Four spin-polarized electrons on Haldane's sphere at 2l = 13 with V₁ and V₃ repulsion

N = 4 spin-polarized electrons share the 14 orbitals of one Landau level on a sphere, a finite shell with l = 13/2. That is one flux quantum above the value 2l = (5/2) N + 2 of the conjugate Read–Rezayi ν = 2/5 state. With n_m the number of pairs of angular momentum 2l − m (m odd), and Haldane's pseudopotentials V_m as coefficients,
H = n₁ + 0.75 n₃.
Bound the ground-state energy E.

Bounds are rounded outwards (lower ones down, upper ones up). Gaps come from the printed numbers.

The 7 numbers n_m ≥ 0 sum to 6. Spread evenly over the pair states they give 2.687, the mean energy of all 1,001 states. The occupations 10000000111000 of the L_z orbitals give E ≤ 1.377. An unrestricted determinant (40 ms) gives E ≤ 1.143. The best vector in 55 occupation states (10 ms) gives E ≤ 0.690. Gaps to the best upper bound are given as shares of the 1.997 gained below that mean.

Minimizing ⟨H⟩ over mean n_m, under conditions that every state obeys, bounds E from below. The rank-k density multipole has the square G_k = 4 + 2 Σ R_k(m) n_m ≥ 0, where the 6j symbol in R_k(m) = 14(−1)^m{13/2 13/2 13−m; 13/2 13/2 k} makes it a polynomial in x = (13 − m)(14 − m)/97.5 − 1: R₁ = x, R₂ = (195 x² + 2 x − 65)/128.
The G_k with k ≤ 1 leave the bound at the trivial 0. So does the full linear program, which leaves a gap of 35%.

For cubic O, O†O + OO† has no three-body part, so it constrains the n_m too. Its positivity for O = a†a†a† (T1: 15 blocks up to 2×2, 20 ms) leaves the bound as it is. Adding O = a†a†a (T2: 19 blocks up to 7×7, 60 ms) gives 0.308 (gap 19%). In all, 0.308 ≤ E ≤ 0.690, with the lower bound from the run with T2, whose own certificate isn't printed.

The mean n_m at each optimum, and the structure factor from all the unrounded n_m (uncertified):
m | x | spread evenly | linear program | + T1, T2 | best trial
1 | 0.60 | 1.65 | 0 | 0.27 | 0.0007
3 | 0.13 | 1.38 | 0 | 0.05 | 0.92
5 | −0.26 | 1.12 | 5.19 | 3.86 | 3.15
7 | −0.57 | 0.86 | 0 | 1.27 | 1.41
9 | −0.79 | 0.59 | 0.81 | 0.55 | 0.41
11 | −0.94 | 0.33 | 0 | 0.00 | 0.12
13 | −1.00 | 0.07 | 0 | 0.00 | 0.00
G_k/4 for k = 1, …, 12, linear program: 0, 0.12, 1.87, 1.37, 0.27, 0.63, 1.92, 1.35, 0.05, 0.21, 0.61, 0.70.
+ T1, T2: 0.00, 0.31, 1.86, 0.99, 0.41, 0.91, 1.47, 1.19, 0.52, 0.37, 0.45, 0.63.
Best trial: 0.03, 0.26, 1.68, 1.13, 0.69, 0.99, 1.20, 0.96, 0.63, 0.41, 0.48, 0.67.

With the same H and other fluxes:
2l | E ≥ | E ≤
11 | 1.020 | 1.404
12 | 0.641 | 0.892
13 | 0.308 | 0.690
14 | 0.026 | 0.412
The cusp E(12) + E(14) − 2E(13) lies between −0.713 and 0.688, which leaves its sign open.